Four protons and five neutrons in the 0d5/2 shell with a Gaussian force: bounds on the lowest I = 5/2, T = 1/2 level

Four protons and five neutrons occupy one j = 5/2 orbit, a finite basis of 12 states, as in the simplest model of ²⁵Mg on a ¹⁶O core. In MeV,
H = −2 n₀ − 1.1 n₁ − 0.5 n₂ − 0.68 n₃ − 0.24 n₄ − 1.22 n₅,
where n_J counts the pairs of angular momentum J = 0, …, 5 (isospin 1 for even J, 0 for odd). The pair energies come, scaled and rounded, from an attraction ∝ exp(−r²/μ²) that acts only in even partial waves, with μ = 0.5 in units of the oscillator length. Bound E, the lowest of the two levels with total spin I = 5/2 and isospin T = 1/2.

After allowing for any numerical error, bounds are rounded outwards (lower ones down, upper ones up). Gaps and percentages come from the printed numbers.

⟨H⟩ depends only on the mean n_J ≥ 0, so minimizing it under any conditions that every state obeys bounds E from below. There are 9·8/2 = 36 pairs, so E ≥ 36·(−2) = −72. Written as a sum over pairs, T² fixes Y = n₀ + n₂ + n₄ at T(T + 1)/2 + 3·9·7/8 = 24. Likewise I² fixes X = 2 n₁ + 6 n₂ + 12 n₃ + 20 n₄ + 30 n₅ at I(I + 1) + 9·7·j(j + 1) = 35/4 + 2205/4 = 560. These sum rules give −45.040, at n₀ = 14, n₄ = 10 and n₅ = 12.

The square of the rank-k multipole operator (k = 2, …, 5) can't be negative. Recoupled into pairs, it is G_k = 9 + 2 Σ R_k(J) n_J ≥ 0, with R_k(J) = −6(−1)^J{5/2 5/2 J; 5/2 5/2 k} (a 6j symbol). The isovector one (k ≥ 1) is G′_k = 27 + 2 (Σ_(J even) − 3 Σ_(J odd)) R_k(J) n_J ≥ 0. The three holes form pairs too. In a channel of w = 2J + 1 (singlet) or 3(2J + 1) (triplet) states, reordering the operators counts h_J = n_J + w(1 − 2·9/12) ≥ 0 of them, so n₀ ≥ 3/2, n₁ ≥ 3/2, n₂ ≥ 15/2, n₃ ≥ 7/2, n₄ ≥ 27/2 and n₅ ≥ 11/2. The SO(5) quasi-spin Casimir gives n₀ = [(9 − v)(9 − v)/4 + t(t + 1) − 3/4]/6 at seniority v and reduced isospin t. State counting allows (v, t) = (1, 1/2) and (3, 1/2), with n₀ = 8/3 and 3/2, so n₀ ≤ 8/3.

Of these 16 inequalities the minimum violates ten. Each step imposes the violated one that raises the bound most. Only the closest runners-up are named.
1. Imposing n₀ ≤ 8/3 gives E ≥ −29.303, at n₀ = 8/3, n₂ = 340/21, n₄ = 36/7 and n₅ = 12. In its place, G₅ (which was −19) would give −32.968, G′₁ (which was −50) would give −35.033 and G₃ (which was −25) would give −35.246.
2. Imposing n₃ ≥ 7/2 gives E ≥ −26.243, at n₀ = 8/3, n₂ = 491/42, n₃ = 7/2, n₄ = 135/14 and n₅ = 17/2. In its place, n₄ ≥ 27/2 would give −26.629, G′₁ (which was −50) would give −26.825 and G₅ (which was −8.1) would give −27.426.
3. Imposing n₄ ≥ 27/2 gives E ≥ −25.009, at n₀ = 8/3, n₁ = 27/14, n₂ = 47/6, n₃ = 7/2, n₄ = 27/2 and n₅ = 46/7. In its place, G′₁ (which was −21) would give −25.205.
Now all 16 hold. The linear program's multipliers give a certificate, in which no term after the first is negative in this sector. Using Σ n_J = 36,
H = −8753/350 + (267/175) (8/3 − n₀) + (81/175) h₃ + (8/25) h₄ + (108/175) (Y − 24) − (3/700) (X − 560) ≥ −8753/350.
Leaving out one group at a time, the linear program falls to −25.901 without the hole pairs and to −25.518 without seniority, and can spare the G′_k, the even-rank G_k or the odd-rank G_k.

Trial states in this sector bound E from above. The one of seniority 1, with n_J ≈ 2.67, 1.71, 7.62, 4.00, 13.71, 6.29, gives E ≤ −24.708. One of greatest G₂, with n_J ≈ 2.48, 1.93, 8.00, 3.57, 13.52, 6.50, gives E ≤ −24.692. The best I = 5/2, T = 1/2 vector in 9 determinants (10 ms), with n_J ≈ 2.62, 1.82, 7.78, 3.76, 13.60, 6.42, gives E ≤ −24.792. The best vector's excess of 0.217 MeV over −25.009 comes from the certificate's terms (multiplier times value in the unrounded state), led by (81/175)·0.257 for h₃ (55%), (267/175)·0.0432 for (8/3 − n₀) (30%) and (8/25)·0.0982 for h₄ (14%). The other 1% is rounding.

For O of the form a†a†a† (T1) or a†a†a (T2), the three-body terms of O†O + OO† ≥ 0 cancel, which leaves 25 matrix conditions on the n_J, of size ≤ 6. Step 3 satisfies them all, so they gain nothing.
conditions | E ≥ | gap | time
sum rules | −45.040 | 1087% | <1 ms
linear program | −25.009 | 12% | 2 ms
+ T1 | −25.009 | 12% | 20 ms
+ T2 | −25.009 | 12% | 40 ms
Gaps to the upper bound are shares of the 1.862 MeV of binding below −22.930, the mean energy of all T = 1/2 states. So −25.009 ≤ E ≤ −24.792 MeV.

Nearby spins have these numbers of levels, two lower bounds and upper bound.
I | levels | linear program | + T1, T2 | E ≤
1/2 | 1 | −23.20 | −23.20 | −22.49
3/2 | 1 | −23.21 | −23.21 | −22.72
5/2 | 2 | −25.01 | −25.01 | −24.79
7/2 | 2 | −23.26 | −23.26 | −23.16
9/2 | 1 | −23.30 | −23.28 | −23.00
11/2 | 1 | −23.17 | −23.14 | −22.52
13/2 | 1 | −22.92 | −22.92 | −22.91
The lowest T = 1/2 level lies at or below −24.79. Run on all 7 possible spins, the linear program proves that it has I = 5/2, the least bound among the rest being −23.30 at I = 9/2.